Ca¹⁸⁺: a moment bootstrap for the energy, and which identities to add

Electrons 1 and 2 move around a fixed nucleus of charge 20. Their distances from it are a and b, and from each other u, and ∇ acts on the coordinates of both. E is the ground-state energy. In units of 1/20 bohr and 400 hartree
  H = −∇²/2 + V, with V = −1/a − 1/b + 1/(20u).
A large variational calculation gives E ≈ −0.969143 (computed), and the continuum starts at −0.5. The task is to prove a lower bound without a basis set.

Use Hylleraas's coordinates s = a + b, t = a − b and u. Let p = ab, and let c = (a² + b² − u²)/(2ab) be the cosine of the angle at the nucleus. So V = 1/(20u) − s/p, and the configurations are |t| ≤ u ≤ s. The lowest state is unique and has no nodes, so it is a function of s, t and u that is even in t. With Δ = ∇²,
  |∇s|² = 2, |∇t|² = 2, |∇u|² = 2, ∇s·∇t = 0, ∇s·∇u = s(1 − c)/u, ∇t·∇u = t(1 + c)/u, Δs = 2s/p, Δt = −2t/p, Δu = 4/u.

Let ψ be the lowest state, ⟨X⟩ the mean of X with weight |ψ|², and g = ∇ ln ψ. For any function f, ⟨f(H − E)⟩ = 0, which after integrating by parts reads
  ⟨f|g|²/2 + f(V − E) − Δf/4⟩ = 0.
For any vector field Y, integrating by parts gives
  ⟨Y·g + div Y/2⟩ = 0,
where div(h∇v) = ∇h·∇v + hΔv. Here Y and ∇f must stay bounded near the charges, have no jumps, and grow at most like a power, so that no boundary term is left. The bootstrap keeps a few of these identities, forgets that they come from a wave function, and allows any probability distribution of the configuration and of g that satisfies them. The bound is the lowest energy of any allowed distribution. An identity that this distribution already satisfies can't improve it alone. One that it violates may not either, if other distributions tie with it. To prove a bound, add the identities with multipliers, so that f and Y become sums, and κ multiplies the virial theorem, ⟨|g|²/2 − V′/2⟩ = 0, where V′ is the derivative of V with respect to a dilation, which multiplies each term by its degree in length. Completing the square in g gives
  ⟨f(V − E) − κV′/2 − Δf/4 + div Y/2 − |Y|²/(2(f + κ))⟩ ≤ 0, provided that f ≥ 0 and f + κ ≥ 0.
So if the function in these brackets is nowhere negative with E₀ in place of E, then (E − E₀)⟨f⟩ ≥ 0, and E ≥ E₀. “Proved” means that this was verified rigorously for all configurations by Bernstein subdivision. Proved bounds are rounded down, and the gaps and their percentages come from the bounds and E as printed. Limits are for ε → 0⁺, and a vanishing probability can still add to a mean that is large there. The distributions are rounded, so they meet even the kept identities only to within about 3% of their terms.

Each round scans a list of 18 simple identities for single additions, taking each f with its matching Y. It also looks for groups, by adding all the identities up to some degree and, if they gain, dropping the least useful in turn. It sets aside additions that gain too little, are numerically doubtful, or would bring more than 8 new identities or 20 in all. Of the rest it keeps the one with the largest estimate of ln(old gap/new gap)/(n + 1), even if another has a better bound. Here n is the number of identities added, and the gap is to the computed E. Any other additions shown are picked afterwards, and only if their bounds are worse and don't nearly tie. The tests on the distributions also come afterwards, and play no part in the choice.

Start with (1) and (2):
  (1) f = 1: ⟨|g|²⟩/2 + ⟨1/u⟩/20 − ⟨s/p⟩ − E = 0.
  (2) Y = ∇s: ⟨∇s·g⟩ + ⟨s/p⟩ = 0.
With f = 1 and Y = ∇s, E ≥ −1 is proved, which leaves a gap of 0.031 to the computed E.
The allowed distribution with the lowest energy is about this one (computed), which no wave function has:
  probability 1 at s = 1/ε, t = 0, u = 1/ε (both far away, in line on opposite sides of the nucleus), with g = −∇s
  probability ε at s = 2 + ε, t = 2, u = 2 (electron 2 at the nucleus, in line on the same side of the nucleus), with g = −∇s

Round 1. Some of the candidate identities, tested on this distribution with E = −1:
  (3) Y = tu∇t: ⟨tu∇t·g⟩ + ⟨t²(1 + c)/u⟩/2 + ⟨u⟩ − ⟨t²u/p⟩ = 0.
    Here the left side tends to +∞.
  (4) f = s²: ⟨s²|g|²⟩/2 − 1 + ⟨s²/u⟩/20 − ⟨s²/p⟩ − ⟨s³/p⟩ − E⟨s²⟩ = 0.
    Here the left side tends to +∞.
  (5) f = s: ⟨s|g|²⟩/2 + ⟨s/u⟩/20 − ⟨s/p⟩/2 − ⟨s²/p⟩ − E⟨s⟩ = 0.
    Here the left side tends to +∞.
  (6) Y = s∇s: ⟨s∇s·g⟩ + 1 + ⟨s²/p⟩ = 0.
    Here the left side tends to −∞.
  (7) Y = s²∇s: ⟨s²∇s·g⟩ + 2⟨s⟩ + ⟨s³/p⟩ = 0.
    Here the left side tends to −∞.
  (8) f = u: ⟨u|g|²⟩/2 − ⟨1/u⟩ + 1/20 − ⟨su/p⟩ − E⟨u⟩ = 0.
    Here the left side tends to +∞.
  (9) Y = u∇s: ⟨u∇s·g⟩ + ⟨s(1 − c)/u⟩/2 + ⟨su/p⟩ = 0.
    Here the left side tends to −∞.
  (10) Y = ∇u: ⟨∇u·g⟩ + 2⟨1/u⟩ = 0.
    Here the left side is −2.00 + 0 ≈ −2.00.
  (11) The virial theorem, from ⟨[H, G]⟩ = 0 for the generator G of dilations: ⟨|g|²⟩/2 + ⟨1/u⟩/40 − ⟨s/p⟩/2 = 0.
    Here the left side is 1.00 + 0 − 1.00 ≈ 0.00.
Adding identities to those kept so far would give (computed):
  (5) and (6): no gain (meaning under about 1% of what is left to gain)
  (8) and (9): no gain
  (10): no gain
  (3), (4) and (7): E ≥ −0.985
  (11): no gain
Keep (3), (4) and (7). Leaving one of them out would give, for example (computed):
  (3) and (4) alone: E ≥ −0.999
  (4) and (7) alone: no gain
With f = 1 + 0.0022s² and Y = (1.0021 + 0.002s²)∇s − 0.0008tu∇t, E ≥ −0.9853 is proved, which leaves a gap of 0.016.
The allowed distribution with the lowest energy is about this one (computed), which no wave function has:
  probability 0.961 at s = 3.4, t = 0.2, u = 3.4 (in line on opposite sides of the nucleus), with g = −∇s + 0.00053∇t
  probability 0.039 at s = 2.75, t = 2.5, u = 2.5 (in line on the same side of the nucleus), with g = −∇s + 0.0049∇t
  probability 0.86ε⁴ at s = 1/ε² + 1/ε, t = 1/ε², u = 1/ε² (both far away, in line on the same side of the nucleus), with g = −0.909∇s + 0.364∇t
  probability 0.27ε at s = 1.97 + ε, t = 1.97, u = 1.97 (electron 2 at the nucleus, in line on the same side of the nucleus), with g = −∇s + 0.0031∇t

Round 2. Some of the candidate identities, tested on this distribution with E = −0.9853:
  (10) as above.
    Here the left side is −1.92 + 0.60 ≈ −1.32.
  (8) as above.
    Here the left side is 3.36 − 0.30 + 0.05 − 5.74 + 3.32 ≈ 0.69.
  (12) Y = u∇u: ⟨u∇u·g⟩ + 3 = 0.
    Here the left side is −6.53 + 3.00 ≈ −3.53.
  (6) as above.
    Here the left side is −6.75 + 1.00 + 5.82 ≈ 0.07.
  (11) as above.
    Here the left side is 1.00 + 0.007 − 1.00 ≈ 0.007.
  (13) Y = s∇u: ⟨s∇u·g⟩ + ⟨s(5 − c)/u⟩/2 = 0.
    Here the left side is −6.53 + 2.97 ≈ −3.56.
  (9) as above.
    Here the left side is −6.73 + 0.96 + 5.74 ≈ −0.03.
  (5) as above.
    Here the left side is 3.37 + 0.05 − 1.00 − 5.82 + 3.33 ≈ −0.07.
Adding identities to those kept so far would give (computed):
  (6), (8), (10), (11) and (12): E ≥ −0.9754
  (13): E ≥ −0.9836
  (8) and (9): E ≥ −0.9832
  (5) and (6): no gain
  (10): E ≥ −0.9832
Keep (6), (8), (10), (11) and (12). Leaving one of them out would give, for example (computed):
  (6), (8), (10) and (12) alone: E ≥ −0.9778
  (8), (10), (11) and (12) alone: E ≥ −0.9814
With f = 1 + 0.0167u + 0.05992s², Y = (1.211 + 0.066s + 0.059s²)∇s − 0.0035tu∇t + (0.0075u − 0.0216)∇u and κ = 0.4, E ≥ −0.9756 is proved, which leaves a gap of 0.0065.
The allowed distribution with the lowest energy is about this one (computed), which no wave function has:
  probability 0.36 at s = 2.8, t = 0, u = 2.8 (in line on opposite sides of the nucleus), with g = −0.97∇s + 0.00031∇u
  probability 0.26 at s = 4.84, t = 2.12, u = 2.12 (in line on the same side of the nucleus), with g = −1.03∇s + 0.0055∇t + 0.002∇u
  probability 0.25 at s = 2.42, t = 1.65, u = 1.65 (in line on the same side of the nucleus), with g = −0.965∇s + 0.0054∇t + 0.0052∇u
  probability 0.13 at s = 4.1, t = 0, u = 4.1 (in line on opposite sides of the nucleus), with g = −0.999∇s − 0.0037∇u
  probability 0.15ε at s = 2.3 + ε, t = 2.3, u = 2.3 (electron 2 at the nucleus, in line on the same side of the nucleus), with g = −0.954∇s + 0.011∇t + 0.0025∇u
  probability 0.039ε² at s = ε + ε², t = 0, u = ε² (both at the nucleus, in the same direction from the nucleus), with g = −0.865∇s + 0.015∇u

Round 3. Some of the candidate identities, tested on this distribution with E = −0.9756:
  (5) as above.
    Here the left side is 3.38 + 0.07 − 0.99 − 5.81 + 3.32 ≈ −0.03.
  (14) Y = u²∇u: ⟨u²∇u·g⟩ + 4⟨u⟩ = 0.
    Here the left side is −9.8 + 10.0 ≈ 0.2.
  (15) f = su: ⟨su|g|²⟩/2 + ⟨s(c − 3)/u⟩/2 + ⟨s⟩/20 − ⟨su/p⟩/2 − ⟨s²u/p⟩ − E⟨su⟩ = 0.
    Here the left side is 8.6 − 1.9 + 0.2 − 2.2 − 13.6 + 8.5 ≈ −0.4.
  (16) Y = su∇s: ⟨su∇s·g⟩ + ⟨s²(1 − c)/u⟩/2 + ⟨u⟩ + ⟨s²u/p⟩ = 0.
    Here the left side is −17.3 + 1.5 + 2.5 + 13.6 ≈ 0.3.
  (17) Y = su∇u: ⟨su∇u·g⟩ + ⟨s(7 − c)⟩/2 = 0.
    Here the left side is −9.8 + 11.8 ≈ 2.0.
  (13) as above.
    Here the left side is −2.99 + 3.39 ≈ 0.40.
Adding identities to those kept so far would give (computed):
  (5): no gain
  (15) and (16): E ≥ −0.9749
  (13): E ≥ −0.9748
  (14): no gain
  (5), (14), (15), (16) and (17): E ≥ −0.9725
Keep (5), (14), (15), (16) and (17). Leaving one of them out would give, for example (computed):
  (5), (14), (15) and (16) alone: E ≥ −0.9745
  (5), (14), (15) and (17) alone: E ≥ −0.9729
With f = 1 + 0.8s + 0.02u + 0.053s² + 0.037su, Y = (2.054 + 0.89s + 0.052s² + 0.027su)∇s − 0.0113tu∇t + (−0.031 − 0.006u + 0.015su − 0.006u²)∇u and κ = 1.3, E ≥ −0.9727 is proved, which leaves a gap of 0.0036.
One more round was tried, but did not end in a better proved bound.

With 15 identities, the gap is 12% of the first one, and 0.76% of the binding energy.